An electron in a tetragonal nanocrystal with 22 facets

In nm, the crystal is cut out by x ≤ 6, z ≤ 6, x + y + z ≤ 9 and 2x + z ≤ 13, with their images under all sign changes and the exchange of x and y. Bound the lowest eigenvalue λ of the continuum −∇² with hard walls, and the confinement energy 38.1λ/m meV for an effective mass of m = 0.2 electron masses.

Bounds are rounded outwards (lower ones down, upper ones up). Gaps, percentages and energies in meV come from the printed bounds.

facet | copies | corners | area | distance from (0, 0, 0) | copies×area/distance
x = 6 | 4 | (6, −2, −1), (6, 2, −1), (6, 3, 0), (6, 2, 1), (6, −2, 1), (6, −3, 0) | 10 | 6 | 20/3
z = 6 | 2 | (0, −3, 6), (3, 0, 6), (0, 3, 6), (−3, 0, 6) | 18 | 6 | 6
x + y + z = 9 | 8 | (6, 2, 1), (6, 3, 0), (3, 6, 0), (2, 6, 1), (0, 4, 5), (0, 3, 6), (3, 0, 6), (4, 0, 5) | 23√3 | 3√3 | 184/3
2x + z = 13 | 8 | (6, −2, 1), (6, 2, 1), (4, 0, 5) | 4√5 | 13√5/5 | 160/13

The volume is 80 + 72 + 552 + 416/3 = 2528/3, and a ball of that volume has a lower level (Faber–Krahn), so λ ≥ 0.2874. A trial state that is constant on scaled copies of the surface gives λ ≤ π²Σ(area/distance)/(3×volume) ≈ π²×86.308/(3×842.67), at most 0.3370.

The section at height z or −z has the area S = 126 − 12z − 2z² for 0 ≤ z ≤ 1, 137 − 26z + z² for 1 ≤ z ≤ 5 and 162 − 36z + 2z² for 5 ≤ z ≤ 6. By Faber–Krahn in the plane it costs at least V = (2.4048255…)²π/S, so the lowest level of −f″ + Vf is a lower bound. With each slab's least V, integrate −f″ + Vf = 0.264f downwards from f(6) = 0:

down to z | largest S | V ≥ | −f′/f
5.6 | 23.12 | 0.785 | 2.57
5.2 | 28.88 | 0.629 | 1.35
4.8 | 35.24 | 0.515 | 0.946
4.4 | 41.96 | 0.432 | 0.736
4 | 49.00 | 0.370 | 0.602
3.6 | 56.36 | 0.322 | 0.504
3.2 | 64.04 | 0.283 | 0.426
2.8 | 72.04 | 0.252 | 0.360
2.4 | 80.36 | 0.226 | 0.301
2 | 89.00 | 0.204 | 0.247
1.6 | 97.96 | 0.185 | 0.196
1.2 | 107.2 | 0.169 | 0.146
0.8 | 115.1 | 0.157 | 0.097
0.4 | 120.9 | 0.150 | 0.050
0 | 126.0 | 0.144 | 0.0013

With no node and f still growing at the middle, λ ≥ 0.264. Among states even under x → −x, y → −y and z → −z, Liu's Crouzeix–Raviart bound (11878 faces) puts the first two levels above 0.286 and 0.81. Given the second, Lehmann–Goerisch turns each Ritz upper bound into a lower one, here with polynomials on 76 tetrahedra:

degree | functions | lower | upper | gap/upper | time
2 | 117 | 0.2981 | 0.3048 | 2.2% | 10 ms
3 | 376 | 0.30040 | 0.30069 | 0.096% | 30 ms
4 | 870 | 0.300501 | 0.300574 | 0.024% | 90 ms
6 | 2867 | 0.300531 | 0.300543 | 0.0040% | 0.7 s

With 0.300531 ≤ λ ≤ 0.300543, the energy is 57.2511 to 57.2535 meV, of which Faber–Krahn proves 96% and the slices 88%. The lowest level that is odd under x → −x lies in [0.61228, 0.61254], by the same method, so it is 59.385 to 59.438 meV higher. The lowest level that is odd under z → −z lies in [0.60695, 0.60717], by the same method, so it is 58.370 to 58.415 meV higher.